Casimir bounds for V₄ as a butterfly

All 4 sites are V⁴⁺ (s = 1/2). H = Σ J Sᵢ·Sⱼ over 5 bonds (model values, cm⁻¹):
J = 120 on 1–3, 1–4, 2–3, 2–4
J = 100 on 1–2
Bound E₀, the lowest of its 16 energies, by splitting H into solvable pieces.

Bounds are rounded outwards (lower ones down, upper ones up). Gaps come from the printed bounds.

If H is a sum of pieces, E₀ is at least the sum of their lowest eigenvalues. S(A) sums the spins on the sites A, so S(A)² = Σ s(s+1) + 2Σ Sᵢ·Sⱼ. Two such spins of sizes a and b, coupled to c (written a ⊗ b → c), have S(A)·S(B) = [c(c+1) − a(a+1) − b(b+1)]/2. Images are under the 4 symmetries generated by (3 4) and (1 2).

Minimizing each bond, E₀ ≥ −100×(1/2)×(1/2 + 1) − 4×120×(1/2)×(1/2 + 1) = −435. That would need S₁·S(2,3,4) = −3×0.75 = −2.25, below its minimum −1.25.

A star is a site with some of its neighbours. A linear program shares the couplings among stars:
  50 S₁·S(2,3,4) ≥ −50×(1/2)×(3/2 + 1) = −62.5; likewise S₂·S(1,3,4)
  70 S₁·S(3,4) ≥ −70×(1/2)×(1 + 1) = −70; likewise S₂·S(3,4)
Pairs in several pieces get their full J: 2×50 = 100 on 1–2; 70 + 50 = 120 on 1–3 (and pairs equivalent by symmetry). So E₀ ≥ −2×62.5 − 2×70 = −265. No weights do better: ⟨Sᵢ·Sⱼ⟩ = −0.25 on 1–2; −0.5 on 1–3, 1–4, 2–3, 2–4 obeys all such inequalities at this energy. But it makes S(1,2,3)² = 2.25 + 2×(−0.25 − 2×0.5) = −0.25, below its minimum 0.75.

Adding triangles:
  70 S₁·S(3,4) ≥ −70×(1/2)×(1 + 1) = −70; likewise S₂·S(3,4)
  25 S(1,2,3)² ≥ 25×(1/2)×(3/2) = 18.75; likewise S(1,2,4)²
Pairs in several pieces get their full J: 2×50 = 100 on 1–2; 70 + 50 = 120 on 1–3 (and pairs equivalent by symmetry). Subtract the squares' s(s+1) terms, 150×0.75 = 112.5. So E₀ ≥ −2×70 + 2×18.75 − 112.5 = −215.

Any state's mean energy bounds E₀ from above. A collinear state with 3, 4 down frustrates 1–2 and gives −4×30 + 25 = −95. In a coupled state Sᵢ acts as gᵢS(A) (projection theorem), with g = 1 at first. Joining A to B adds the energy K times the product S(A)·S(B), where K = Σ J gᵢgⱼ over the bonds between them:
  Align S(1,2) to 1: g = 1/2, inner bonds 100×0.25 = 25.
  Align S(3,4) to 1: g = 1/2.
  S(1,2) with S(3,4), 1 ⊗ 1 → 0: product (0 − 2 − 2)/2 = −2, K = 4×120×(1/2)×(1/2) = 120, energy −240.
So E₀ ≤ 25 − 240 = −215, with S = 0.

method | certified E₀ | relative gap to −215.00
5 bonds | ≥ −435.00 | 102%
+ 10 stars | ≥ −265.00 | 23%
+ 2 triangles | ≥ −215.00 | 0
SDP, ⟨O†O⟩ ≥ 0 for O linear in the spins (3 moments, <0.1 s) | ≥ −285.01 | 33%
SDP, O quadratic (5 moments, <0.1 s) | ≥ −215.0001 | <0.001%
collinear | ≤ −95.00 | 56%
coupled | ≤ −215.00 | 0

The bounds meet: E₀ = −215 cm⁻¹ exactly, and the coupled state minimizes every piece of the last split at once.